A ground-state mean from energy bounds: the transverse-field Ising model on an infinite decorated chain of four sites per cell

Each site has a spin ½ with Pauli matrices X, Y, Z, and a string is a product of these. H is the sum of h over all shifts of the site numbers by multiples of 4. Its ground-state energy is e₀ for each copy of h. Enclose ⟨O⟩ in any ground state that those shifts leave unchanged, for
  (a) h = −3Z₁Z₃ − 3Z₂Z₄ − 3Z₂Z₅ − 3Z₃Z₄ − 3Z₄Z₈ − X₁ − X₂ − X₃ − X₄
    O = Z₁Z₃
  (b) h = −Z₁Z₃ − 2Z₂Z₄ − Z₂Z₅ − 2Z₃Z₄ − 2Z₄Z₈ − X₁ − 4X₂ − 2X₃ − X₄
    O = Z₁Z₃ + Z₂Z₄ + Z₂Z₅ + Z₃Z₄ + Z₄Z₈
  (c) h = Z₁Z₃ + Z₂Z₄ + Z₂Z₅ + 2Z₃Z₄ + Z₄Z₈ − X₁ − 5X₂ − 5X₃ − 3X₄
    O = −Z₁Z₃ − Z₂Z₄ − Z₂Z₅ − Z₃Z₄ − Z₄Z₈

Bounds are rounded outwards (lower ones down, upper ones up). Percentages come from the rounded numbers as printed.

(a) For an upper bound, take these blocks side by side (unnormalized, with Z = 1 on ↑), repeated every four sites:
  7|↑↑⟩ + |↑↓⟩ + |↓↑⟩ on sites 2 and 5, with ⟨X₂⟩ = ⟨X₅⟩ = 14/51, ⟨Z₂⟩ = ⟨Z₅⟩ = 49/51, ⟨Z₂Z₅⟩ = 47/51
  |↑↑⟩ on sites 3 and 4, with ⟨X₃⟩ = ⟨X₄⟩ = 0, ⟨Z₃⟩ = ⟨Z₄⟩ = ⟨Z₃Z₄⟩ = 1
A term's mean is the product of its parts' means in the blocks. This gives ⟨h⟩ = −3·(49/51) − 3·(49/51) − 3·(47/51) − 3 − 3 − 14/51 − 14/51 = −769/51 ≤ −15.0784.

From here on, consider only states that H's shifts leave unchanged, so that a string and its shifts have the same mean. If K = h + λO has ⟨K⟩ ≥ L in every such state, then in a ground state λ⟨O⟩ is at least L minus the trial energy.

For λ = 3, K = −3Z₂Z₄ − 3Z₂Z₅ − 3Z₃Z₄ − 3Z₄Z₈ − X₁ − X₂ − X₃ − X₄. On any set of mutually anticommuting strings P, Σ⟨P⟩² ≤ 1, because the operator Σ⟨P⟩P has the mean Σ⟨P⟩² and squares to that same number. These inequalities can be added with weights. The weighted sets
  1 × {Z₂Z₄, X₂}
  1 × {Z₃Z₄, X₃}
  1 × {Z₂Z₅, X₅}
  1 × {Z₄Z₈, X₄}
add up to ⟨Z₂Z₄⟩² + ⟨Z₂Z₅⟩² + ⟨Z₃Z₄⟩² + ⟨Z₄Z₈⟩² + ⟨X₁⟩² + ⟨X₂⟩² + ⟨X₃⟩² + ⟨X₄⟩² ≤ 4. By Cauchy–Schwarz, with each squared coupling divided by its coefficient in that sum,
  ⟨K⟩² ≤ 4·(9 + 9 + 9 + 9 + 1 + 1 + 1 + 1) = 160,
so ⟨O⟩ ≥ (−√160 + 15.0784)/3 ≥ 0.809.

From above we keep the trivial ⟨O⟩ ≤ 1.

Hence 0.809 ≤ ⟨O⟩ ≤ 1.000, which is 9.6% of [−1, 1]. Numerically (uncertified, on a ring of 12 sites) ⟨O⟩ ≈ 0.972.

(b) For an upper bound, take these blocks side by side, repeated every four sites:
  6|↑↑⟩ + 2|↑↓⟩ + 2|↓↑⟩ + |↓↓⟩ on sites 1 and 3, with ⟨X₁⟩ = ⟨X₃⟩ = 28/45, ⟨Z₁⟩ = ⟨Z₃⟩ = 7/9, ⟨Z₁Z₃⟩ = 29/45
  2|↑↑⟩ + |↓↑⟩ on sites 2 and 4, with ⟨X₂⟩ = 4/5, ⟨Z₂⟩ = ⟨Z₂Z₄⟩ = 3/5, ⟨X₄⟩ = 0, ⟨Z₄⟩ = 1
This gives ⟨h⟩ = −29/45 − 2·(3/5) − (3/5)·(7/9) − 2·(7/9) − 2 − 28/45 − 4·(4/5) − 2·(28/45) = −164/15 ≤ −10.9333.

For λ = 1, K = −Z₂Z₄ − Z₃Z₄ − Z₄Z₈ − X₁ − 4X₂ − 2X₃ − X₄. The weighted sets
  2 × {X₁}
  9 × {Z₂Z₄, X₂}
  5 × {Z₃Z₄, X₃}
  3 × {Z₄Z₈, X₄}
add up to 9⟨Z₂Z₄⟩² + 5⟨Z₃Z₄⟩² + 3⟨Z₄Z₈⟩² + 2⟨X₁⟩² + 9⟨X₂⟩² + 5⟨X₃⟩² + 3⟨X₄⟩² ≤ 19. By Cauchy–Schwarz,
  ⟨K⟩² ≤ 19·(1/9 + 1/5 + 1/3 + 1/2 + 16/9 + 4/5 + 1/3) = 1387/18,
so ⟨O⟩ ≥ (−√(1387/18) + 10.9333) ≥ 2.155.

For λ = −3/2, K = −(5/2)Z₁Z₃ − (7/2)Z₂Z₄ − (5/2)Z₂Z₅ − (7/2)Z₃Z₄ − (7/2)Z₄Z₈ − X₁ − 4X₂ − 2X₃ − X₄. The weighted sets
  3 × {Z₁Z₃, X₁}
  1 × {Z₁Z₃, X₃}
  6 × {Z₂Z₄, X₂}
  5 × {Z₃Z₄, X₃}
  4 × {Z₂Z₅, X₂}
  5 × {Z₄Z₈, X₄}
add up to 4⟨Z₁Z₃⟩² + 6⟨Z₂Z₄⟩² + 4⟨Z₂Z₅⟩² + 5⟨Z₃Z₄⟩² + 5⟨Z₄Z₈⟩² + 3⟨X₁⟩² + 10⟨X₂⟩² + 6⟨X₃⟩² + 5⟨X₄⟩² ≤ 24. By Cauchy–Schwarz,
  ⟨K⟩² ≤ 24·((25/4)/4 + (49/4)/6 + (25/4)/4 + (49/4)/5 + (49/4)/5 + 1/3 + 16/10 + 4/6 + 1/5) = 1544/5,
so ⟨O⟩ ≤ (√(1544/5) − 10.9333)/(3/2) ≤ 4.427.

Hence 2.155 ≤ ⟨O⟩ ≤ 4.427, which is 23% of [−5, 5]. Numerically ⟨O⟩ ≈ 3.425.

(c) For an upper bound, take these blocks side by side, repeated every four sites:
  5|↑↑⟩ + 6|↑↓⟩ + 6|↓↑⟩ + 5|↓↓⟩ on sites 2 and 5, with ⟨X₂⟩ = ⟨X₅⟩ = 60/61, ⟨Z₂⟩ = ⟨Z₅⟩ = 0, ⟨Z₂Z₅⟩ = −11/61
  3|↑↑⟩ + 4|↑↓⟩ + 4|↓↑⟩ + 3|↓↓⟩ on sites 3 and 4, with ⟨X₃⟩ = ⟨X₄⟩ = 24/25, ⟨Z₃⟩ = ⟨Z₄⟩ = 0, ⟨Z₃Z₄⟩ = −7/25
This gives ⟨h⟩ = −11/61 + 2·(−7/25) − 60/61 − 5·(60/61) − 5·(24/25) − 3·(24/25) ≤ −14.3219.

For λ = 1, K = Z₃Z₄ − X₁ − 5X₂ − 5X₃ − 3X₄. The weighted sets
  1 × {X₁}
  5 × {X₂}
  5 × {Z₃Z₄, X₃}
  3 × {Z₃Z₄, X₄}
add up to 8⟨Z₃Z₄⟩² + ⟨X₁⟩² + 5⟨X₂⟩² + 5⟨X₃⟩² + 3⟨X₄⟩² ≤ 14. By Cauchy–Schwarz,
  ⟨K⟩² ≤ 14·(1/8 + 1 + 25/5 + 25/5 + 9/3) = 791/4,
so ⟨O⟩ ≥ (−√(791/4) + 14.3219) ≥ 0.259.

For λ = −3/2, K = (5/2)Z₁Z₃ + (5/2)Z₂Z₄ + (5/2)Z₂Z₅ + (7/2)Z₃Z₄ + (5/2)Z₄Z₈ − X₁ − 5X₂ − 5X₃ − 3X₄. The weighted sets
  1 × {Z₁Z₃, X₁}
  2 × {Z₁Z₃, X₃}
  3 × {Z₂Z₄, X₂}
  4 × {Z₃Z₄, X₃}
  3 × {Z₂Z₅, X₂}
  3 × {Z₄Z₈, X₄}
add up to 3⟨Z₁Z₃⟩² + 3⟨Z₂Z₄⟩² + 3⟨Z₂Z₅⟩² + 4⟨Z₃Z₄⟩² + 3⟨Z₄Z₈⟩² + ⟨X₁⟩² + 6⟨X₂⟩² + 6⟨X₃⟩² + 3⟨X₄⟩² ≤ 16. By Cauchy–Schwarz,
  ⟨K⟩² ≤ 16·((25/4)/3 + (25/4)/3 + (25/4)/3 + (49/4)/4 + (25/4)/3 + 1 + 25/6 + 25/6 + 9/3) = 1139/3,
so ⟨O⟩ ≤ (√(1139/3) − 14.3219)/(3/2) ≤ 3.443.

Hence 0.259 ≤ ⟨O⟩ ≤ 3.443, which is 32% of [−5, 5]. Numerically ⟨O⟩ ≈ 0.855.